Delsarte–Yudin bounds for 22 particles on the sphere S² with the double-Gaussian potential exp(−2.5r²) − 0.25 exp(−0.625r²)

N = 22 classical particles lie on the unit sphere in ℝ³, and r is the chord between two. The energy E sums exp(−2.5r²) − 0.25 exp(−0.625r²) over all 231 pairs, and E₀ is its minimum. Particles may coincide.

Bounds are rounded outwards (lower ones down, upper ones up). Gaps and the slack on the trial come from the printed bounds.

Write exp(−2.5r²) − 0.25 exp(−0.625r²) as f(t), with t = x·y = 1 − r²/2. The zonal polynomials of S² are P₁ = t, P₂ = (3t² − 1)/2, P₃ = (5t³ − 3t)/2, P₄ = (35t⁴ − 30t² + 3)/8, P₅ = (63t⁵ − 70t³ + 15t)/8, … By the addition theorem, each structure factor S_k = 1 + (1/11) Σ_pairs P_k(t) is a sum of squares. For h = Σ c_k P_k,
E = 242 c₀ − 11 h(1) + Σ_pairs (f − h) + 11 Σ_(k≥1) c_k S_k,
so E₀ ≥ 242 c₀ − 11 h(1) if h ≤ f and c₁, c₂, … ≥ 0. Numerically f = 0.00820 + 0.136 P₁ + 0.218 P₂ + 0.186 P₃ + 0.113 P₄ + 0.0550 P₅ + 0.0224 P₆ + 0.00791 P₇ + 0.00246 P₈ + … No coefficient with 1 ≤ k ≤ 20 is below −10⁻⁵.

Linear programs find h, and interval arithmetic proves h ≤ f. The dual optimum (uncertified) gives a particle w partners at each contact point t, and its first negative S_k shows the least degree worth trying next.
degree | t (w) with w ≥ 0.01 | f(t) | lower bound | next S_k ≤ −0.002 (k ≤ 30) | seconds
1 | 0.261 (21) | −0.074 | −17.2 | S₂ = −7.4 | 0.02
2 | −1 (4.6), 0.328 (16.4) | −0.02, −0.073 | −14.27 | S₃ = −10 | 0.01
3 | −0.603 (10.3), 0.492 (10.7) | −0.033, −0.054 | −10.10 | S₄ = −6.2 | 0.03
4 | −1 (2.3), −0.339 (10.5), 0.589 (8.2) | −0.02, −0.046, −0.021 | −7.72 | S₅ = −5.8 | 0.04
5 | −0.796 (5.5), −0.089 (9), 0.654 (6.4) | −0.026, −0.06, 0.015 | −6.482 | S₆ = −3.4 | 0.04
7 | −0.912 (2.5), −0.527 (5.8), 0.087 (7.2), 0.686 (5.5) | −0.023, −0.037, −0.069, 0.039 | −6.1367 | S₁₀ = −2.2 | 0.04
10 | −1 (0.53), −0.849 (2.6), −0.497 (5.4), 0.093 (7.1), 0.686 (5.4) | −0.02, −0.025, −0.038, −0.07, 0.039 | −6.1347 | S₁₁ = −3.0 | 0.05
14 | −0.964 (1.3), −0.76 (2.1), −0.527 (4.3), −0.048 (4), 0.183 (3.9), 0.689 (5.3) | −0.021, −0.028, −0.037, −0.062, −0.073, 0.042 | −6.1279 | S₁₉ = −0.12 | 0.06
30 | −0.977 (0.65), …, −0.066 (2), −0.013 (2.2), 0.188 (3.6), 0.689 (5.3) | −0.021, …, −0.061, −0.064, −0.073, 0.042 | −6.1278 | – | 0.1

The best of 300 descents has, numerically, the point group Td, 3 kinds of site (12 + 6 + 4) and the Delaunay coordinations 5 (×12), 6 (×10), with t from −1 to 0.732. Its S_k start 0, 0, 0.00030, 0.00098, 0, 0.012, 0.42, 3.8. Its verified energy gives −6.1278 ≤ E₀ ≤ −6.0989. Random positions average 1.895, so the correlation energy (the amount that the upper bound saves) is 7.994. Relative to the correlation energy, the gap is 139% at degree 1, 102% at 2, 50% at 3, 20% at 4, 4.8% at 5, 0.47% at 7, 0.45% at 10, 0.36% at 14 and 0.36% at 30.

A short certificate is exactly
h = 0.00562 + 0.1288 P₁ + 0.2085 P₂ + 0.1747 P₃ + 0.102 P₄ + 0.045 P₅ + 0.0146 P₆ + 0.0028 P₇,
with h ≤ f proved on 11 subintervals. It has h(1) = 0.68202 against f(1) = 0.75, so E₀ ≥ −6.1422. Its slack on the trial is 0.0433. From unrounded values, the S_k supply 38.2% of that, including S₄ (2.6%), S₆ (4.6%) and S₇ (29.7%). The table shares out the rest, assigning the trial's pairs to the nearest local minimum of f − h.
t | P₁, P₂, P₃, P₄, P₅, P₆, P₇ | f | h | pairs | share of slack
−0.935 | −0.935, 0.811, −0.641, 0.44, −0.228, 0.024, 0.153 | −0.02220 | −0.02220 | 21 | 1.8%
−0.532 | −0.532, −0.075, 0.422, −0.336, −0.016, 0.295, −0.278 | −0.03636 | −0.03642 | 66 | 12.9%
0.089 | 0.089, −0.488, −0.132, 0.346, 0.161, −0.262, −0.181 | −0.06954 | −0.06955 | 84 | 21.0%
0.687 | 0.687, 0.208, −0.22, −0.42, −0.344, −0.083, 0.189 | 0.04004 | 0.04002 | 60 | 26.1%

The same h gives E₀ ≥ 0.00281N² − 0.34101N for every N.
N | lower | upper
20 | −5.6962 | −5.6167
21 | −5.9220 | −5.8596
22 | −6.1422 | −6.0989
23 | −6.3568 | −6.2934
24 | −6.5657 | −6.5217